Blume–Emery–Griffiths model on the pyrochlore lattice, with J₁, J₃, K₁ and D

The infinite pyrochlore lattice has sites (0,0,0), (1,1,0), (1,0,1), (0,1,1), repeated with periods (2,2,0), (2,0,2) and (0,2,2), with metric R² = x² + y² + z². Each site has a spin S = 0 or ±1, and H = Σ J SᵢSⱼ + Σ K Sᵢ²Sⱼ² + Σ D Sᵢ², counting each pair once, with couplings labelled by symmetry class.

class | R² | example | pairs per site
1 | 2 | (0,0,0) to (1,1,0) | 3
3 | 8 | (0,0,0) to (−2,2,0), no site at its midpoint | 3

Bound the ground-state energy per site, E₀, for (J₁, J₃, K₁, D) = (2, 1, 1, 3), (3, 3, 1, 1), (−6, −1, 7, 2), (5, 1, −4, 1), (−4, 2, −2, 9), (3, 1, 2, −1) and (4, −1, −2, 2).

With spatial averages Q = ⟨S²⟩, C = ⟨SᵢSⱼ⟩ and X = ⟨Sᵢ²Sⱼ²⟩, the energy per site is E = 3J₁C₁ + 3J₃C₃ + 3K₁X₁ + DQ. An inequality that holds in every state of a small cluster can be averaged over all the cluster's symmetry images. That makes it a linear constraint on these moments in any configuration, periodic or not. Below, a, b, c, … are the values on a cluster's sites, in order, and brackets give the classes of their pairs. Each step adds a constraint that the last optimum violates, and minimizes E again. The steps were picked from a wider search, with the final certificate known.

For (2, 1, 1, 3), E = 3Q + 6C₁ + 3C₃ + 3X₁. Term by term, E ≥ −9 at the moments (Q, C₁, C₃, X₁) = (0, −1, −1, 0).
On the pair a (0,0,0), b (1,1,0) [in class 1], ab + a²b² ≥ 0 in all 3² states, so L₁ = C₁ + X₁ ≥ 0. It was −1 at the last optimum; now linear programming gives E ≥ −6 at (0, −1, −1, 1).
On the sites of L₁, a² + b² − 2a²b² ≥ 0 in all 3² states, so L₂ = Q − X₁ ≥ 0. It was −1; now E ≥ −3 at (0, 0, −1, 0).
On the equilateral triangle a (0,0,0), b (−2,2,0), c (−2,0,2) [all pairs in class 3], a² + b² + c² + 2ab + 2ac + 2bc ≥ 0 in all 3³ states, so L₃ = Q + 2C₃ ≥ 0. It was −2; now E ≥ −3/2 at (1, −1, −1/2, 1).
On (0,0,0), (1,1,0), (1,0,1) [all pairs in class 1], 2a² + 2b² + 2c² + 3ab + 3ac + 3bc − a²b² − a²c² − b²c² ≥ 0 in all 3³ states, so L₄ = 2Q + 3C₁ − X₁ ≥ 0. It was −2; now E ≥ 0 at (0, 0, 0, 0).
The certificate is E = (15/4)L₁ + (3/2)L₃ + (3/4)L₄, in which no term is negative. From above, a search of periodic cells suggests S = 0 everywhere. Per cell SᵢSⱼ sums to 0 over 12 and 0 over 12 pairs, which matches the optimum, so E₀ = 0.
Relative to the ordering energy (a uniformly random configuration’s energy minus this one’s), 10/3, the gap went 270%, 180%, 90%, 45%, 0, and dropping one constraint reopens it to 75% (L₁), 90% (L₃) or 45% (L₄). For general couplings the multipliers are (3J₁ + 9K₁)/4 on L₁, 3J₃/2 on L₃, (3J₁ − 3K₁)/4 on L₄ and (3K₁ + 2D − 3J₁ − 3J₃)/2 on Q. Varying J₃ alone, the proof holds for 0 ≤ J₃ ≤ 1.

For (3, 3, 1, 1), E = Q + 9C₁ + 9C₃ + 3X₁. With L₁ to L₄, E ≥ −13/2 at (1, −1/2, −1/2, 1/2).
On the sites of L₃, ab + ac + bc ≥ −1 in all 3³ states, so L₅ = 1 + 3C₃ ≥ 0. It was −1/2; now E ≥ −5 at (1, −1/2, −1/3, 1/2).
On the regular tetrahedron a (0,0,0), b (1,1,0), c (1,0,1), d (0,1,1), add these lines, whose means follow the arrows:
  a² + b² + c² + d² → 4Q
  2(ab + ac + ad + bc + bd + cd) → 12C₁
Over 3⁴ states the least sum is 0, so L₆ = Q + 3C₁ ≥ 0. It was −1/2; now E ≥ −4 at (1, −1/3, −1/3, 1/3).
On the sites of L₆, add:
  −2(a² + b² + c² + d²) → −8Q
  ab + ac + ad + bc + bd + cd → 6C₁
  a²b² + a²c² + a²d² + b²c² + b²d² + c²d² → 6X₁
Over 3⁴ states the least sum is −4, so L₇ = 2 − 4Q + 3C₁ + 3X₁ ≥ 0. It was −2; now E ≥ −3 at (2/3, −2/9, −1/3, 4/9).
The certificate is E + 3 = 3L₃ + L₅ + 2L₆ + L₇. Take S = −1 at (1,0,−3), (−1,1,−2), (3,1,−2), (−2,1,−1), (2,1,−1), (−1,4,−1), (3,4,−1), (−1,−1,0), (3,−1,0), (−4,0,0), (0,0,0), (4,0,0), (1,5,0), (1,−4,1), (0,−3,1), (1,0,1), (−1,2,1), (2,3,1), (0,5,1), (−4,2,2), (0,2,2), (4,2,2), (−3,3,2), (1,3,2), (5,3,2), (0,−1,3), (4,−1,3), (3,0,3), (−2,1,3), (3,4,3), (2,−2,4), (1,1,4), (0,4,4), (4,4,4), (−1,2,5), (2,3,5); S = +1 at (1,1,−4), (2,0,−2), (0,−1,−1), (4,−1,−1), (−1,0,−1), (3,0,−1), (0,−4,0), (1,−3,0), (1,1,0), (−2,2,0), (3,3,0), (0,4,0), (−1,−2,1), (3,−2,1), (−4,1,1), (0,1,1), (4,1,1), (1,4,1), (0,−2,2), (2,0,2), (−1,1,2), (2,4,2), (−1,5,2), (2,−3,3), (−3,2,3), (1,2,3), (5,2,3), (0,3,3), (4,3,3), (−1,−1,4), (3,−1,4), (4,0,4), (−2,2,4), (3,3,4), (2,−1,5), (1,0,5); otherwise S = 0, with periods (6,6,0), (6,0,6), (0,6,6) (108-site cell). Per cell SᵢSⱼ sums to −72 over 324 and −108 over 324 pairs, and the moments are (2/3, −2/9, −1/3, 38/81), so −3 ≤ E₀ ≤ −79/27. The gap, 2/27, comes from L₇ = 2/27. The search did not close it.
Relative to the ordering energy, 2 + 79/27 = 133/27, the gap went 73%, 42%, 22%, 1.5%, and dropping one constraint widens it to 12% (L₃), 12% (L₅), 8.3% (L₆) or 22% (L₇). The simpler choice of S = 0 at (0,0,0), (1,0,1), (0,2,6), (1,2,7); S = −1 at (4,0,0), (3,3,0), (0,1,1), (4,1,1), (3,2,1), (0,2,2), (1,3,2), (1,0,5), (0,1,5), (1,3,6); otherwise S = +1, with periods (2,0,2), (0,4,0), (6,0,−6) (24-site cell) has moments (5/6, −5/18, −1/3, 13/18), so the certificate's nonzero term is L₃ = 1/6, and it lies 3·(1/6) = 1/2 above the lower bound.

For (−6, −1, 7, 2), E = 2Q − 18C₁ − 3C₃ + 21X₁. With L₁ to L₇, E ≥ −21 at (0, 1, 1, 0).
On (0,0,0), (−2,2,0) [in class 3], the integer N = a−b has ⟨N⟩ = 0 and ⟨N²⟩ = 2Q − 2C₃, so N(N−1) ≥ 0 gives L₈ = Q − C₃ ≥ 0. It was −1; now E ≥ −19 at (1, 1, 1, 0).
On the sites of L₁, −ab + a²b² ≥ 0 in all 3² states, so L₉ = −C₁ + X₁ ≥ 0. It was −1; now E ≥ −1/2 at (1/2, 0, 1/2, 0).
On the sites of L₄, −a² − b² − c² + a²b² + a²c² + b²c² ≥ −1 in all 3³ states, so L₁₀ = 1 − 3Q + 3X₁ ≥ 0. It was −1/2; now E ≥ −1/3 at (1/3, 0, 1/3, 0).
On the sites of L₆, add:
  −(a² + b² + c² + d²) → −4Q
  a²b² + a²c² + a²d² + b²c² + b²d² + c²d² → 6X₁
Over 3⁴ states the least sum is −1, so L₁₁ = 1 − 4Q + 6X₁ ≥ 0. It was −1/3; now E ≥ −1/4 at (1/4, 0, 1/4, 0).
The certificate is E + 1/4 = 3L₈ + 18L₉ + (1/4)L₁₁ + (3/2)X₁. Take S = +1 where x + y − z ≡ 2 mod 4; otherwise S = 0 (4-site cell). Per cell SᵢSⱼ sums to 0 over 12 and 3 over 12 pairs, which matches the optimum, so E₀ = −1/4.
Relative to the ordering energy, 32/3 + 1/4 = 131/12, the gap went 190%, 172%, 2.3%, 0.76%, 0, and dropping one constraint reopens it to 25% (L₈), 165% (L₉) or 0.76% (L₁₁). As C₃ = 1/4 − L₈ − (1/4)L₁₁ + (3/2)X₁, any configuration within ε of E₀ has 1/4 − ε ≤ C₃ ≤ 1/4 + ε.

For (5, 1, −4, 1), E = Q + 15C₁ + 3C₃ − 12X₁. With L₁ to L₁₁, E ≥ −17 at (1, −1/3, −1/3, 1).
The certificate is E + 17 = L₅ + 5L₆ + 4(1 − Q) + 12(1 − X₁). Take S = −1 where 2x + y ≡ 0, 3 mod 4; otherwise S = +1 (8-site cell). Per cell SᵢSⱼ sums to −8 over 24 and −8 over 24 pairs, which matches the optimum, so E₀ = −17.
Relative to the ordering energy, −14/3 + 17 = 37/3, dropping one constraint reopens the gap to 4.1% (L₅). Dropping just L₆ costs nothing. For general couplings the multipliers are J₃ on L₅, J₁ on L₆, J₁ − D on (1 − Q) and −3K₁ on (1 − X₁). Varying K₁ alone, the proof holds for K₁ ≤ 0.

For (−4, 2, −2, 9), E = 9Q − 12C₁ + 6C₃ − 6X₁. With L₁ to L₁₁, E ≥ −11 at (1, 1, −1/3, 1).
On a (−1,0,−1), b (0,0,0), c (−2,2,0), d (0,1,1) [ab, bd in class 1; ac, ad, cd in a further class 2, with R² = 6; bc in 3], N = 3b+c−2a−2d has ⟨N⟩ = 0 and ⟨N²⟩ = 18Q − 24C₁ + 6C₃, so N(N−1) ≥ 0 gives L₁₂ = 3Q − 4C₁ + C₃ ≥ 0. It was −4/3; now E ≥ −7 at (1, 2/3, −1/3, 1).
On a (1,1,0), b (2,2,0), c (1,0,1), d (2,0,2), add:
  a² + b² + c² + d² → 4Q
  −(ab + ac + cd) → −3C₁
  bd → C₃
  −(a²b² + c²d²) → −2X₁
Over 3⁴ states the least sum is 0, so L₁₃ = 4Q − 3C₁ + C₃ − 2X₁ ≥ 0. It was −1/3; now E ≥ −6 at (1, 2/3, −1/3, 5/6).
On the sites of L₁, −a² − b² + a²b² ≥ −1 in all 3² states, so L₁₄ = 1 − 2Q + X₁ ≥ 0. It was −1/6; now E ≥ −17/3 at (1, 5/9, −1/3, 1).
On a (2,1,−1), b (4,0,0), c (1,1,0), d (2,2,0), e (2,−1,1), f (1,0,1), g (4,1,1), k (2,0,2), add:
  14(c² + f²) + 4(b² + g²) + a² + d² + e² + k² → 40Q
  −4(ac + bg + cd + ef + fk) − 12cf → −32C₁
  2(ae + ag + bd + bk + dk + eg) → 12C₃
  −(a²c² + c²d² + e²f² + f²k²) − 4b²g² − 12c²f² → −20X₁
  2(af + ce + ck + df) − 2(ab + be + dg + gk) → 0, in class 2
Over 3⁸ states the least sum is 0, so L₁₅ = 10Q − 8C₁ + 3C₃ − 5X₁ ≥ 0. It was −4/9; now E ≥ −5 at (1, 1/2, −1/3, 1).
The certificate is E + 5 = (1/2)L₅ + (3/2)L₁₄ + (3/2)L₁₅ + 3(1 − Q). Take S = −1 at (0,0,0), (1,1,0), (3,3,0), (1,0,1), (0,1,1), (0,2,2), (1,2,3), (0,3,3); otherwise S = +1, with periods (2,0,2), (2,4,−2), (−2,4,2) (16-site cell). Per cell SᵢSⱼ sums to 24 over 48 and −16 over 48 pairs, which matches the optimum, so E₀ = −5.
Relative to the ordering energy, 10/3 + 5 = 25/3, the gap went 72%, 24%, 12%, 8.0%, 0, and dropping one constraint reopens it to 3.0% (L₅), 4.8% (L₁₄) or 8.0% (L₁₅). As X₁ = 1 + L₁₄ − 2(1 − Q), and X₁ ≤ 1 always, any configuration within ε of E₀ has 1 − (2/3)ε ≤ X₁ ≤ 1.

For (3, 1, 2, −1), E = −Q + 9C₁ + 3C₃ + 6X₁. With L₁ to L₁₅, E ≥ −7/4 at (1/2, −1/6, −1/4, 1/6).
On a (3,0,−1), b (3,−1,0), c (4,0,0), d (1,1,0), e (2,2,0), f (1,0,1), g (3,2,1), k (2,0,2), l (3,1,2), add:
  −2(a² + b² + c²) → −6Q
  ab + ac + bc + de + df + eg + fk + gl + kl → 9C₁
  6(dl + ek + fg) + 4(af + ag + bd + bl + ce + ck) → 42C₃
  3(a²b² + a²c² + b²c² + d²e² + d²f² + e²g² + f²k² + g²l² + k²l²) → 27X₁
Over 3⁹ states the least sum is −10, so L₁₆ = 10 − 6Q + 9C₁ + 42C₃ + 27X₁ ≥ 0. It was −1/2; now E ≥ −12/7 at (1/2, −1/6, −5/21, 1/6).
The certificate is E + 12/7 = (18/7)L₁ + (10/7)L₆ + (1/2)L₇ + (1/14)L₁₆. Take S = −1 at (0,0,0), (3,3,0), (5,0,1), (3,1,2), (1,2,3), (0,1,5); S = +1 at (2,2,0), (1,0,1), (4,1,1), (1,3,2), (3,0,3), (1,1,4); otherwise S = 0, with periods (4,2,−2), (4,−2,2), (2,4,2) (24-site cell). Per cell SᵢSⱼ sums to −12 over 72 and −14 over 72 pairs, and the moments are (1/2, −1/6, −7/36, 1/6), so −12/7 ≤ E₀ ≤ −19/12. The gap, (1/14)·(11/6) = 11/84, comes from L₁₆ = 11/6. The search did not close it.
Relative to the ordering energy, 2 + 19/12 = 43/12, the gap went 4.7%, 3.7%, and dropping one constraint widens it to 12% (L₆) or 4.7% (L₁₆). Dropping just L₁ or L₇ costs nothing. The simpler choice of S = −1 where x − z ≡ 1 mod 4; S = +1 for 3; otherwise S = 0 (8-site cell) has moments (1/2, −1/6, −1/6, 1/6), so the certificate's nonzero term is L₁₆ = 3, and it lies (1/14)·3 = 3/14 above the lower bound.

For (4, −1, −2, 2), E = 2Q + 12C₁ − 3C₃ − 6X₁. With L₁ to L₁₆, E ≥ −11 at (1, −1/3, 1, 1).
The certificate is E + 11 = 4L₆ + 2(1 − Q) + 3(1 − C₃) + 6(1 − X₁). Take S = −1 where x ≡ 0 mod 2; otherwise S = +1 (4-site cell). Per cell SᵢSⱼ sums to −4 over 12 and 12 over 12 pairs, which matches the optimum, so E₀ = −11.
For general couplings the multipliers are J₁ on L₆, J₁ − D on (1 − Q), −3J₃ on (1 − C₃) and −3K₁ on (1 − X₁). Varying J₃ alone, the proof holds for J₃ ≤ 0. Above 0 the structure is beaten by S = −1 where 2x + y ≡ 0, 3 mod 4; otherwise S = +1 (8-site cell), with moments (1, −1/3, −1/3, 1).

The searches whose results were kept took 2 s.